Grand potential of free fermions on the trellis lattice at T = 1

The infinite trellis lattice has sites A and B in each cell (r₁,r₂). The bonds are A–A(1,0), A–B, A–B(−1,0), A–B(0,−1), B–B(1,0) and their translates, where a bare letter means cell 0. Spinless fermions hop with the one-particle matrix h, whose elements are −1 on every bond, at zero chemical potential. With Boltzmann's constant 1, bound W = −T ln 2 − Ω, where Ω is the grand potential per site.

Bounds are rounded outwards (lower ones down, upper ones up), and the gaps between them come from the printed numbers.

Over h's eigenvalues ε, Ω = ⟨ε⟩/2 − T⟨ln 2cosh(ε/2T)⟩. So W is the mean of g(x) = ln cosh((1/2)√x) over the spectrum of x = h². As a sum of T ln(1 + x/ν²) over Matsubara frequencies ν, g has derivatives of alternating sign. The largest absolute row sum of h is 5, so x ≤ 25.

Summing the squares in a row of hᵏ gives the diagonal of h²ᵏ.
h²: 5×1² = 5; h⁴: 5² + 6×2² + 8×1² = 57; h⁶: 2×12² + 3×11² + 6² + 2×4² + 14×3² + 3×2² + 6×1² = 863; h⁸: 57² + 2×36² + 4×32² + 2×26² + 2×23² + 4×20² + 16² + 11×8² + 6×6² + 10×4² + 2×2² + 6×1² = 15297.

For k = 0, 1, …, the moments mₖ = ⟨xᵏ⟩ begin 1, 5, 57, 863, 15297, 297945, 6142875, 131245651. The means of (25 − x)xᵏ begin 20, 68, 562, 6278, 84480, 1305750.

A Gauss, Radau or Lobatto rule replaces the spectrum by a few weighted nodes with the same moments up to order K, fixing none, one or both ends of x's range as nodes. The others are the roots of a polynomial that is orthogonal under the weight which vanishes at those ends. The rule integrates a Hermite interpolant of g, whose remainder has one sign, so rules with a node at 0 give lower bounds and the others upper bounds.
K = 1: Lobatto gives (4/5) g(0) + (1/5) g(25), so W ≥ 0.362.
   Gauss gives g(5), so W ≤ 0.527.
K = 2: Radau gives (32/57) g(0) + (25/57) g(57/5), so W ≥ 0.451.
   Radau gives (25/27) g(17/5) + (2/27) g(25) ≈ 0.3478 + 0.1343, so W ≤ 0.483.
K = 3: Lobatto gives 0.4709 g(0) + 0.49164 g(281/34) + 0.03747 g(25) ≈ 0 + 0.39290 + 0.06795, so W ≥ 0.4608.
   Gauss, from the roots of 16x² − 289x + 533, gives 0.790173 g(2.08496) + 0.209827 g(15.9775) ≈ 0.19019 + 0.27774, so W ≤ 0.4680.
K = 4: Radau, from the roots of 533x² − 13647x + 63580, gives 0.4046 g(0) + 0.4940 g(6.123) + 0.1014 g(19.48) ≈ 0 + 0.3087 + 0.1547, so W ≥ 0.4634.
   Radau, from the roots of 1654x² − 21836x + 27765, gives 0.68654 g(1.4254) + 0.288517 g(11.7765) + 0.024947 g(25) ≈ 0.11568 + 0.30425 + 0.04524, so W ≤ 0.4652.
K = 5: Lobatto, from the roots of 27765x² − 554101x + 2016119, gives 0.3620 g(0) + 0.4674013 g(4.786593) + 0.152745 g(15.1702) + 0.0178224 g(25) ≈ 0 + 0.237006 + 0.194665 + 0.032322, so W ≥ 0.46399.
   Gauss, from the roots of 12863x³ − 403133x² + 2867169x − 2458033, gives 0.59902 g(0.99103) + 0.337630 g(9.05514) + 0.0633532 g(21.2943) ≈ 0.07133 + 0.29023 + 0.10289, so W ≤ 0.46445.
K = 6: Radau, from the roots of 2458033x³ − 90340110x² + 888536592x − 2056720323, gives 0.3122 g(0) + 0.414165 g(3.35425) + 0.225173 g(11.2759) + 0.048446 g(22.123) ≈ 0 + 0.153721 + 0.229687 + 0.080790, so W ≥ 0.46419.
   Radau, from the roots of 9123721x³ − 244656945x² + 1488638179x − 1050445676, gives 0.5557 g(0.8103) + 0.3485 g(7.809) + 0.083386 g(18.197) + 0.01244 g(25) ≈ 0.05448 + 0.26606 + 0.12122 + 0.02256, so W ≤ 0.46432.

Gaps are relative to the last row's midpoint, W ≈ 0.464, and K = 9 is skipped.
K | W ≥ | W ≤ | gap/W
6 | 0.46419 | 0.46432 | 0.028%
7 | 0.464241 | 0.464273 | 0.0069%
8 | 0.4642540 | 0.4642625 | 0.0018%
10 | 0.46425774 | 0.46425839 | 0.00014%
11 | 0.46425798 | 0.46425817 | 4.1×10⁻⁵%
These rules and 20 exact moments took 0.07 s. The high-temperature series begins 5/8 − 19/64 + 863/2880 − 86683/215040 ≈ 0.2247, with growing terms from the second on. Over a range of T, K = 8 gives:
T | W ≥ | W ≤
4 | 0.151881 | 0.151882
2 | 0.282477 | 0.282478
1 | 0.464254 | 0.464263
1/2 | 0.64013 | 0.64112
1/4 | 0.760 | 0.771

Now reverse the hopping's sign on the A–A(1,0) bonds.
h²: 5×1² = 5; h⁴: 5² + 8×1² = 33; h⁶: 3×7² + 2×6² + 6×2² + 20×1² = 263.
The moments become 1, 5, 33, 263, 2401, 24025, …, first differing at m₂. With the same K for both models, it takes K = 2 to prove that this lowers Ω, by W ≥ 0.503 against the old bound, W ≤ 0.483.